The low levels of Li₄H₃¹⁴⁺ as a piece of the simple cubic lattice

Nuclei 1–7, of charges 3, 1, 3, 1, 3, 1, 3, are fixed at (0,0,1), (0,1,1), (0,2,1), (1,1,1), (2,1,0), (2,1,1) and (2,1,2), in units of 0.5. An electron in ℝ³, at distances r₁, …, r₇ from them, has H = −½Δ − 3/r₁ − 1/r₂ − 3/r₃ − 1/r₄ − 3/r₅ − 1/r₆ − 3/r₇ in atomic units. Which levels lie below −9.68, and in what order?

Bounds are rounded outwards (lower ones down, upper ones up). Gaps come from the printed bounds.

The point group D₂d makes the sites within {1,3,5,7} and {2,6} equivalent. Its 5 symmetry sectors are named here by a function that belongs to each, about the centroid, (s) being the invariant one; (y,z) is 2-fold. The second level of (s) is called 2(s). One s orbital on each of the 7 sites spans 3×(s), 2×(x) and (y,z), and the 21 p orbitals span 3×(s), 4×(x), 6×(y,z), (yz) and (xyz).

The table gives the distances Rᵢⱼ and, from their unrounded values, the potential of the other charges Zⱼ and ⟨H⟩ (rounded up) in each nucleus's own 1s orbital.
site | to 1 | to 2 | to 3 | to 4 | to 5 | to 6 | to 7 | Σ Zⱼ/Rᵢⱼ | 1s energy
1 | 0 | 0.5 | 1 | 0.707 | 1.22 | 1.12 | 1.22 | 12.2 | −16.3
2 | 0.5 | 0 | 0.5 | 0.5 | 1.12 | 1 | 1.12 | 20.4 | −11.6
4 | 0.707 | 0.5 | 0.707 | 0 | 0.707 | 0.5 | 0.707 | 21.0 | −12.2

By Birman–Schwinger, the levels below −(4.4)²/2 are as many as the eigenvalues above 4.4 of Σ ZᵢPᵢₙ/n, where Zᵢ is site i's charge and Pᵢₙ projects on its shell n of Sturmians (hydrogen orbitals with exponent 4.4) in the inner product of −½Δ + 9.68. Past shell N, replacing 1/n by 0 can only lower that count, and by 1/(N+1) only raise it. The larger count is finite once 15/(N+1) < 4.4, from N = 3 on. Interval arithmetic gives these numbers of levels in each sector, and of states in all:
N | (s) | (x) | (y,z) | others | states | time
2 | ≥1 | ≥0 | ≥0 | ≥0 | ≥1 | 20 ms
3 | 1–4 | 1–4 | 1–4 | 0–2 | 4–18 | 50 ms
4 | 1–4 | 1–2 | 1–2 | 0 | 4–10 | 60 ms
6 | 3 | 1–2 | 2 | 0 | 8–9 | 0.1 s
8 | 3 | 2 | 2 | 0 | 9 | 0.4 s
So exactly 9 states, not counting spin, lie below −9.68.

Moving the exponent from 4.4 until a count changes encloses each level E.
level | N=4 (0.3 s) | N=8 (0.9 s) | N=11 (6.5 s) | functions | last gap/(−E)
1(s) | [−20.1, −18.7] | [−19.75, −19.63] | [−19.719, −19.676] | 529 | 0.2%
2(s) | [−12.9, −9.1] | [−11.76, −11.58] | [−11.714, −11.649] | 529 | 0.6%
3(s) | [−10.8, −7.7] | [−10.200, −10.135] | [−10.190, −10.174] | 529 | 0.2%
1(x) | [−17.9, −14.5] | [−17.13, −16.88] | [−17.076, −16.986] | 526 | 0.5%
2(x) | [−11.3, −7.5] | [−10.10, −9.89] | [−10.047, −9.980] | 526 | 0.7%
1(y,z) | [−16.6, −13.0] | [−15.40, −15.08] | [−15.33, −15.19] | 881 | 0.9%
2(y,z) | [−11.7, −8.1] | [−11.04, −10.88] | [−10.998, −10.945] | 881 | 0.5%
Of 16 pairs of levels in different sectors, these columns order 10, 16 and 16. N = 11 proves 1(s) < 1(x) < 1(y,z) < 2(s) < 2(y,z) < 3(s) < 2(x).

The first excitation, to 1(x), costs between 2.60 and 2.74.

With all lengths times 2, N = 11 gives 1(s) in [−11.45, −11.24], 1(x) in [−11.11, −10.78], 1(y,z) in [−10.79, −10.34], 2(s) in [−9.30, −8.98], 2(y,z) in [−7.66, −7.60], 3(s) in [−7.547, −7.463] and 2(x) in [−8.15, −7.89]. So on the way 2(y,z) crosses 2(x) and 3(s) crosses 2(x).